BN¹¹⁺ at a bond length of 1: a short moment bootstrap, with its complete proof

An electron moves around two fixed nuclei on the z axis: A, of charge 7, at z = −0.5, and B, of charge 5, at z = 0.5. Its distances are a from A and b from B. E is the ground-state energy. In atomic units, without the constant Coulomb energy between A and B,
  H = −∇²/2 + V, with V = −7/a − 5/b.
A large variational calculation gives a computed E, which guides the searches but is not used in the proofs. The task is to bound E from both sides without a basis set, by a proof that can be checked by hand.

Use the prolate spheroidal coordinates λ = a + b and μ = a − b, and let p = λ² − μ², so that λ ≥ 1, −1 ≤ μ ≤ 1 and V = 4μ/p − 24λ/p. The lowest state is unique and has no nodes, so it is a function of λ and μ. With Δ = ∇²,
  |∇λ|² = 4(λ² − 1)/p, |∇μ|² = 4(1 − μ²)/p, ∇λ·∇μ = 0, Δλ = 8λ/p, Δμ = −8μ/p.

Let ψ be the lowest state, ⟨X⟩ the mean of X with weight |ψ|², and g = ∇ ln ψ. For any function f, ⟨f(H − E)⟩ = 0, which after integrating by parts reads
  ⟨f|g|²/2 + f(V − E) − Δf/4⟩ = 0.
For any vector field Y, integrating by parts gives
  ⟨Y·g + div Y/2⟩ = 0,
where div(h∇v) = ∇h·∇v + hΔv. Here Y and ∇f must stay bounded near the charges, have no jumps, and grow at most like a power, so that no boundary term is left. The bootstrap keeps a few of these identities, forgets that they come from a wave function, and allows any probability distribution of the configuration and of g that satisfies them. The bound is the lowest energy of any allowed distribution. An identity that this distribution already satisfies can't improve it alone. One that it violates may not either, if other distributions tie with it. To prove a bound, add the identities with multipliers, so that f and Y become sums. Completing the square in g gives
  ⟨f(V − E) − Δf/4 + div Y/2 − |Y|²/(2f)⟩ ≤ 0, provided that f ≥ 0.
So if the function in these brackets is nowhere negative with E₀ in place of E, then (E − E₀)⟨f⟩ ≥ 0, and E ≥ E₀. “Proved” means that this was verified rigorously for all configurations by Bernstein subdivision. Proved bounds are rounded outwards, the window comes from the printed bounds, and its percentage is rounded up. Limits are for ε → 0⁺, and a vanishing probability can still add to a mean that is large there. The distributions are rounded, so they meet even the kept identities only to within about 3% of their terms.

Each round scans a list of 9 simple identities for single additions, taking each f with its matching Y. It also looks for groups, by adding all the identities up to some degree and, if they gain, dropping the least useful in turn. It sets aside additions that gain too little, are numerically doubtful, or would bring more than 6 new identities or 10 in all. Of the rest it keeps the one with the largest estimate of ln(old gap/new gap)/(n + 1), even if another has a better bound. Here n is the number of identities added, and the gap is to the computed E. Any other additions shown are picked afterwards, and only if their bounds are worse and don't nearly tie. The tests on the distributions also come afterwards, and play no part in the choice.

Start with (1) and (2):
  (1) f = 1: ⟨|g|²⟩/2 + 4⟨μ/p⟩ − 24⟨λ/p⟩ − E = 0.
  (2) Y = ∇λ: ⟨∇λ·g⟩ + 4⟨λ/p⟩ = 0.
With f = 1 and Y = 7∇λ, E ≥ −98 is proved.
The allowed distribution with the lowest energy is about this one (computed), which no wave function has:
  probability 1 at λ = 1/ε + 1, μ = 0 (far away, in the midplane), with g = −7∇λ
  probability 14ε at λ = 1, μ = ε − 1 (at A), with g = −7∇λ

Round 1. Some of the candidate identities, tested on this distribution with E = −98:
  (3) f = μ: ⟨μ|g|²⟩/2 + 2⟨μ/p⟩ − 24⟨λμ/p⟩ + 4⟨μ²/p⟩ − E⟨μ⟩ = 0.
    Here the left side is 0 − 14 + 168 + 28 + 0 ≈ 182.
  (4) Y = μ∇λ: ⟨μ∇λ·g⟩ + 4⟨λμ/p⟩ = 0.
    Here the left side is 0 − 28.0 ≈ −28.0.
  (5) Y = ∇μ: ⟨∇μ·g⟩ − 4⟨μ/p⟩ = 0.
    Here the left side is 0 + 28.0 ≈ 28.0.
  (6) Y = μ∇μ: ⟨μ∇μ·g⟩ + 2⟨1/p⟩ − 6⟨μ²/p⟩ = 0.
    Here the left side is 0 + 14.0 − 42.0 ≈ −28.0.
Adding identities to those kept so far would give (computed):
  (3) and (4): E ≥ −92
  (5): E ≥ −72
  (6): E ≥ −33
  (4): no gain (meaning under about 1% of what is left to gain)
Keep (6). The optimum is near f = 1 and Y = 3.8∇λ − 3.59μ∇μ. To more digits, its bound is −32.8.
The search goes on, and adds identities in one more round. A short proof is then sought for each round in turn, from the last back, and this is the latest round that gives one. The best bound proved along the way, by Bernstein subdivision, is E ≥ −30.2, with f = 1 − 0.64μ and Y = (3.6 − 2.3μ)∇λ + (2 − 3.38μ)∇μ.

For a short proof, settle for E₀ = −33. Try larger and larger scales for the multipliers, rounding them to whole numbers one at a time and optimizing the rest again. The shortest proof found has f = 6 and Y = 23∇λ − 22μ∇μ. Then
  Δf = 0
  div Y = −8(11 − 23λ − 33μ²)/p
  |Y|² = 2116(λ² − 1)/p + 1936μ²(1 − μ²)/p
  U = f(V − E₀) − Δf/4 + div Y/2 = −2(22 + 26λ − 12μ − 99p − 66μ²)/p
No term of f is negative, so it remains to show that 2fU ≥ |Y|². Multiply by D = λ² − μ², which is positive:
  2DU = −88 − 104λ + 48μ + 396λ² − 132μ²
  D|Y|² = −2116 + 2116λ² + 1936μ² − 1936μ⁴
  N = D(2fU − |Y|²) = 1588 − 624λ + 288μ + 260λ² − 2728μ² + 1936μ⁴
N/(Df²) is lowest near λ = 1.3, μ = −0.86, so try simple squares, including some that are small there, along with factors that can't be negative in any configuration, and choose among them by linear programming:
  N = 109(3 − 4μ²)² + 13(5 − 4λ)² + 64(2 − 3μ²)²/3 + 52(λ − 1)² + 144(1 + μ)² + 2/3
In the final forms, every term is a product of squares and of factors that are nonnegative in the allowed ranges, so N ≥ 0 everywhere, and E ≥ −33.

For an upper bound, try ψ = P exp(−S), with S = αλ and P a polynomial. With the parameters optimized (computed), a constant polynomial gives −19.94. Add up to three more terms, one at a time, for as long as each closes at least 5% of the gap to the computed E and leaves the working short.
For the first of them, 10 candidates are tried. The best, and a few of those that do clearly worse, would give:
  μ³: −24.22
  λ³: −19.94
  λ²: −19.94
Keep μ³.
The other nine are tried for the next term, and are listed in the same way:
  λμ: −25.02
  λμ²: −28.45
  λ²μ²: −28.00
  μ⁴: −29.03
  λ³: −24.22
Keep μ⁴.
The other eight are tried for the next term, and are listed in the same way:
  λ: −29.03
  μ²: −29.21
  μ: −29.25
Keep μ.

Take S = 7λ/2 and P = 1 − 7μ³ + 8μ⁴ − μ. By the variational principle E ≤ ⟨WP² + |∇P|²/2⟩/⟨P²⟩, where ⟨X⟩ is now the mean of X with weight exp(−2S). Here
  W = V + ΔS/2 − |∇S|²/2 = (49 − 20λ + 8μ − 49λ²)/(2p)
  P² = 1 − 2μ + μ² − 14μ³ + 30μ⁴ − 16μ⁵ + 49μ⁶ − 112μ⁷ + 64μ⁸
  |∇P|²/2 = 2(1 + 41μ² − 64μ³ + 399μ⁴ − 1280μ⁵ + 583μ⁶ + 1344μ⁷ − 1024μ⁸)/p
The volume element is proportional to λ² − μ², with μ from −1 to 1 and λ from 1 to ∞. Every integrand is then a polynomial times exp(−kλ), and the integrals Aₙ of λⁿ exp(−kλ) obey Aₙ = A₀ + nAₙ₋₁/k.
With the exact means, ⟨P²⟩ ≈ 12.450 and ⟨WP² + |∇P|²/2⟩ ≈ −363.95, which proves E ≤ −29.23.

Together, −33 ≤ E ≤ −29.23, a window of 3.77. The continuum starts at 0, so the state is bound, and the window is at most 13% of its binding energy.